Two unequal rooms joined by two doors

The hard box 0 < x < 14, 0 < y < 8 has a thin hard wall at x = 9, open for 0 < y < 3 and 4 < y < 5. Bound the lowest levels of the continuum −∇².

Bounds, including those on the lowest level's shift, are rounded outwards (lower ones down, upper ones up). Gaps, percentages and the shift come from the printed numbers.

Without the wall, the first levels are 65π²/3136 = 0.2046 and 113π²/3136 = 0.3556. With the doors shut, the first is 145π²/5184 = 0.2760595. At energy E, the mode sin qy with q = mπ/8 has κ = √(q² − E), and with unit value at the wall and zero at both ends, its slope drops there by D = κ(coth 9κ + coth 5κ).

Weinstein's method lowers the levels by relaxing ψ = 0 on the wall to the single condition ∫gψ dy = 0. Take g = 12 on (3, 3.25), 6 on (3.25, 3.75), 10 on (3.75, 4), 11 on (5, 5.25) and 2 on (5.25, 8), so that G = ∫g sin qy dy = [12 cos(3q) − 6 cos(13q/4) + 4 cos(15q/4) − 10 cos(4q) + 11 cos(5q) − 9 cos(21q/4) − 2 cos(8q)]/q. At E = 0.269:

m | κ | D | G | G²/D ≤
1 | 0.338803i | −3.6996 | 13.4342 | −48.78
2 | 0.5898 | 1.183 | −2.798 | 6.62
3 | 1.058 | 2.116 | −3.738 | 6.61
4 | 1.4827 | 2.9654 | −4.5559 | 7.00
5 | 1.894 | 3.788 | 2.316 | 1.42
6 | 2.2984 | 4.597 | 4.643 | 4.69
7 | 2.6995 | 5.399 | 2.541 | 1.20
8 | 3.0985 | 6.197 | −6.864 | 7.61
9 | 3.496 | 6.992 | −1.905 | 0.52
10 | 3.8926 | 7.785 | 4.561 | 2.68

The later terms add at most 7.65, for a total of at most −2.78. A negative total means that the constraint removes the one level below E, so λ₁ ≥ 0.269. From above, let ψ solve −∇²ψ = Eψ in each room. Across the doors it is piecewise linear, with 0 at the ends and 3 at 1.5, 3 at 2.5 and 2 at 4.5. Its transform is F = [2 sin(3q/2) + 6 sin(5q/2) − 6 sin(3q) − 4 sin(4q) + 8 sin(9q/2) − 4 sin(5q)]/q². At E = 0.272:

m | κ | D | F | F²D ≤
1 | 0.343202i | −6.547 | 4.587 | −137.7
2 | 0.5872 | 1.178 | 4.726 | 26.4
3 | 1.0564 | 2.113 | 3.103 | 20.4
4 | 1.4817 | 2.963 | 1.957 | 11.4
5 | 1.893 | 3.786 | −0.317 | 0.4
6 | 2.2977 | 4.595 | −2.1375 | 21.0
7 | 2.699 | 5.398 | −0.679 | 2.5
8 | 3.098 | 6.196 | 1.216 | 9.2
9 | 3.4956 | 6.991 | 0.428 | 1.3
10 | 3.892 | 7.784 | −0.586 | 2.7

The later terms add at most 17.7, for a total of at most −24.7. This has the sign of ∫|∇ψ|² − Eψ², so λ₁ ≤ 0.272. With several functions of each kind the sums become matrices, whose negative eigenvalues count the levels. The first row below starts afresh, with a constant g on each piece of wall and a single hat function in each door, and later rows subdivide these, most finely near the wall's tips.

functions g, ψ | λ₁ | λ₂ | λ₃ | λ₄ | λ₁'s gap/shift | time
2, 2 | 0.2678 to 0.2723 | 0.493 to 0.523 | 0.6206 to 0.6279 | 0.7241 to 0.7308 | 77% | 0.1 s
8, 6 | 0.26980 to 0.27067 | 0.5048 to 0.5106 | 0.6227 to 0.6242 | 0.7280 to 0.7292 | 15% | 0.2 s
16, 14 | 0.27009 to 0.27032 | 0.5067 to 0.5082 | 0.6231 to 0.6236 | 0.7284 to 0.7287 | 3.9% | 0.3 s
34, 32 | 0.270193 to 0.270211 | 0.5073 to 0.5075 | 0.6233 to 0.6234 | 0.7285 to 0.7286 | 0.31% | 0.5 s

The shift of λ₁ from the shut room is 0.005848 to 0.005867, and the table divides by the first. That is 8.2% of what removing the wall would give, with 50% of it open.